A bound from hypervirial identities for a sextic-plus-octic potential in two dimensions

(a) A particle in two dimensions has H = −∇² + V with V = r⁸ + r⁶/2 (ħ²/2m = 1). E₀ is its lowest energy with angular momentum ℓ = 1. Bound E₀ from below using only the relations between the moments of an eigenstate.
(b) As in (a), with V = r⁸ + 4r⁶.
(c) As in (a), with V = r⁸ + 9r⁶.

Bounds are rounded outwards (lower ones down, upper ones up). Gaps and percentages come from the rounded numbers as printed.

(a) Writing ψ = re^(iθ)f(r) makes f a radial function in 4 dimensions, with ∇²f = f″ + 3f′/r and weight r³.

In an eigenstate the commutator of H with rⁿ⁺¹ d/dr averages to zero. Eliminating f′² by the equation of motion leaves E⟨rⁿ⟩ = ⟨rⁿV + rⁿ⁺¹V′/(2n + 2)⟩ − (n(n − 2)(n + 2)/(4(n + 1)))⟨rⁿ⁻²⟩. A combination of these reads E⟨w⟩ = ⟨wU⟩, and if its weight w(r) is positive then E ≥ inf U.

Here
  n = 2: E⟨r²⟩ = ⟨7r¹⁰/3 + r⁸⟩
  n = 4: E⟨r⁴⟩ = ⟨9r¹²/5 + 4r¹⁰/5 − 12r²/5⟩
  n = 6: E⟨r⁶⟩ = ⟨11r¹⁴/7 + 5r¹²/7 − 48r⁴/7⟩
The weight w = r⁶ − 3r⁴ + 5r²/2 = r²(r² − 3/2)² + r²/4 gives wU = 11r¹⁴/7 − 164r¹²/35 + 103r¹⁰/30 + 5r⁸/2 − 48r⁴/7 + 36r²/5, and
  (2r⁴ − 6r² + 5)(U − 57/20) = 22r¹²/7 − 328r¹⁰/35 + 103r⁸/15 + 5r⁶ − 57r⁴/10 + 237r²/70 + 3/20 = (r² − 3/2)²[(r² − 1/2)²(22r⁴/7 + 16r²/5 + 4/15) + 359r⁴/210 + 334r²/315] + 17r⁸/42 + 1237r⁶/630 ≥ 0
so E₀ ≥ 57/20 = 2.85.

Upper bound. The mean energy of any trial state is at least E₀. The state f = e^(−ar²/2) has ⟨rⁿ⁺²⟩/⟨rⁿ⟩ = (n + 4)/(2a), and kinetic energy 2a. So ⟨H⟩ = 2a + 120/a⁴ + 12/a³, which has a minimum near a = 3.12, and a = 3 gives E₀ ≤ 6 + 40/27 + 4/9 = 214/27 < 7.93.

A more flexible state does better. Take f = (1 + 3r²)φ with φ = e^(−9r²/4), so that f′/φ = 3r/2 − 27r³/2. Averaging over the normalized φ², ⟨rⁿ⁺²⟩/⟨rⁿ⟩ = (n + 4)/9, so ⟨r²⟩ = 4/9, ⟨r⁴⟩ = 8/27, ⟨r⁶⟩ = 64/243, ⟨r⁸⟩ = 640/2187, ⟨r¹⁰⟩ = 2560/6561 and ⟨r¹²⟩ = 35840/59049. Then
  norm = ⟨9r⁴ + 6r² + 1⟩ = 8/3 + 8/3 + 1 = 19/3
  kinetic = ⟨729r⁶/4 − 81r⁴/2 + 9r²/4⟩ = 48 − 12 + 1 = 37
  potential = ⟨9r¹² + 21r¹⁰/2 + 4r⁸ + r⁶/2⟩ = 35840/6561 + 8960/2187 + 2560/2187 + 32/243 = 71264/6561
and E₀ ≤ (37 + 71264/6561)/(19/3) < 7.56.

So 2.85 ≤ E₀ ≤ 7.56, a gap of 63% of the height above the bottom of the well. Numerically (uncertified) E₀ ≈ 7.422. On the same scale the lower bound misses it by 62%, and the upper bounds 7.93 and 7.56 by 6.8% and 1.9%.

(b) Here
  n = 2: E⟨r²⟩ = ⟨7r¹⁰/3 + 8r⁸⟩
  n = 4: E⟨r⁴⟩ = ⟨9r¹²/5 + 32r¹⁰/5 − 12r²/5⟩
  n = 6: E⟨r⁶⟩ = ⟨11r¹⁴/7 + 40r¹²/7 − 48r⁴/7⟩
The weight w = r⁶ − 2r⁴ + 4r²/3 = r²(r² − 1)² + r²/3 gives wU = 11r¹⁴/7 + 74r¹²/35 − 436r¹⁰/45 + 32r⁸/3 − 48r⁴/7 + 24r²/5, and
  (3r⁴ − 6r² + 4)(U − 17/5) = 33r¹²/7 + 222r¹⁰/35 − 436r⁸/15 + 32r⁶ − 51r⁴/5 − 6r²/35 + 4/5 = (r² − 1)²[(r² − 1/2)²(33r⁴/7 + 648r²/35 + 16/5) + 17r⁶/35 + 839r⁴/140] + 52r¹⁰/35 + 44r⁸/15 ≥ 0
so E₀ ≥ 17/5 = 3.4.

Upper bound. The state f = e^(−ar²/2) has ⟨rⁿ⁺²⟩/⟨rⁿ⟩ = (n + 4)/(2a), and kinetic energy 2a. So ⟨H⟩ = 2a + 120/a⁴ + 96/a³, which has a minimum near a = 3.79, and a = 4 gives E₀ ≤ 8 + 15/32 + 3/2 = 319/32 < 9.97.

A more flexible state does better. Take f = (1 + 3r²/2)φ with φ = e^(−5r²/2), so that f′/φ = −15r³/2 − 2r. Averaging over the normalized φ², ⟨rⁿ⁺²⟩/⟨rⁿ⟩ = (n + 4)/10, so ⟨r²⟩ = 2/5, ⟨r⁴⟩ = 6/25, ⟨r⁶⟩ = 24/125, ⟨r⁸⟩ = 24/125, ⟨r¹⁰⟩ = 144/625 and ⟨r¹²⟩ = 1008/3125. Then
  norm = ⟨9r⁴/4 + 3r² + 1⟩ = 27/50 + 6/5 + 1 = 137/50
  kinetic = ⟨225r⁶/4 + 30r⁴ + 4r²⟩ = 54/5 + 36/5 + 8/5 = 98/5
  potential = ⟨9r¹²/4 + 12r¹⁰ + 13r⁸ + 4r⁶⟩ = 2268/3125 + 1728/625 + 312/125 + 96/125 = 21108/3125
and E₀ ≤ (98/5 + 21108/3125)/(137/50) < 9.62.

So 3.40 ≤ E₀ ≤ 9.62, a gap of 66% of the height above the bottom of the well. Numerically (uncertified) E₀ ≈ 9.487. On the same scale the lower bound misses it by 64%, and the upper bounds 9.97 and 9.62 by 5.1% and 1.4%.

(c) Here
  n = 2: E⟨r²⟩ = ⟨7r¹⁰/3 + 18r⁸⟩
  n = 4: E⟨r⁴⟩ = ⟨9r¹²/5 + 72r¹⁰/5 − 12r²/5⟩
  n = 6: E⟨r⁶⟩ = ⟨11r¹⁴/7 + 90r¹²/7 − 48r⁴/7⟩
The weight w = r⁶ − 7r⁴/4 + r² = r²(r² − 1)² + r⁴/4 gives wU = 11r¹⁴/7 + 1359r¹²/140 − 343r¹⁰/15 + 18r⁸ − 48r⁴/7 + 21r²/5, and
  (4r⁴ − 7r² + 4)(U − 21/5) = 44r¹²/7 + 1359r¹⁰/35 − 1372r⁸/15 + 72r⁶ − 84r⁴/5 + 69r²/35 = r²(r² − 1)²[(3375/161)(r² − 23/75)² + 44r⁶/7 + 18798r⁴/805] + 248r¹⁰/35 + 56r⁸/15 ≥ 0
so E₀ ≥ 21/5 = 4.2.

Upper bound. The state f = e^(−ar²/2) has ⟨rⁿ⁺²⟩/⟨rⁿ⟩ = (n + 4)/(2a), and kinetic energy 2a. So ⟨H⟩ = 2a + 120/a⁴ + 216/a³, which has a minimum near a = 4.41, and a = 4 gives E₀ ≤ 8 + 15/32 + 27/8 = 379/32 < 11.9.

A more flexible state does better. Take f = (1 + 2r²)φ with φ = e^(−3r²), so that f′/φ = −12r³ − 2r. Averaging over the normalized φ², ⟨rⁿ⁺²⟩/⟨rⁿ⟩ = (n + 4)/12, so ⟨r²⟩ = 1/3, ⟨r⁴⟩ = 1/6, ⟨r⁶⟩ = 1/9, ⟨r⁸⟩ = 5/54, ⟨r¹⁰⟩ = 5/54 and ⟨r¹²⟩ = 35/324. Then
  norm = ⟨4r⁴ + 4r² + 1⟩ = 2/3 + 4/3 + 1 = 3
  kinetic = ⟨144r⁶ + 48r⁴ + 4r²⟩ = 16 + 8 + 4/3 = 76/3
  potential = ⟨4r¹² + 40r¹⁰ + 37r⁸ + 9r⁶⟩ = 35/81 + 100/27 + 185/54 + 1 = 1387/162
and E₀ ≤ (76/3 + 1387/162)/3 = 5491/486 < 11.3.

So 4.2 ≤ E₀ ≤ 11.3, a gap of 63% of the height above the bottom of the well. Numerically (uncertified) E₀ ≈ 11.19. On the same scale the lower bound misses it by 62%, and the upper bounds 11.9 and 11.3 by 6.3% and 0.98%.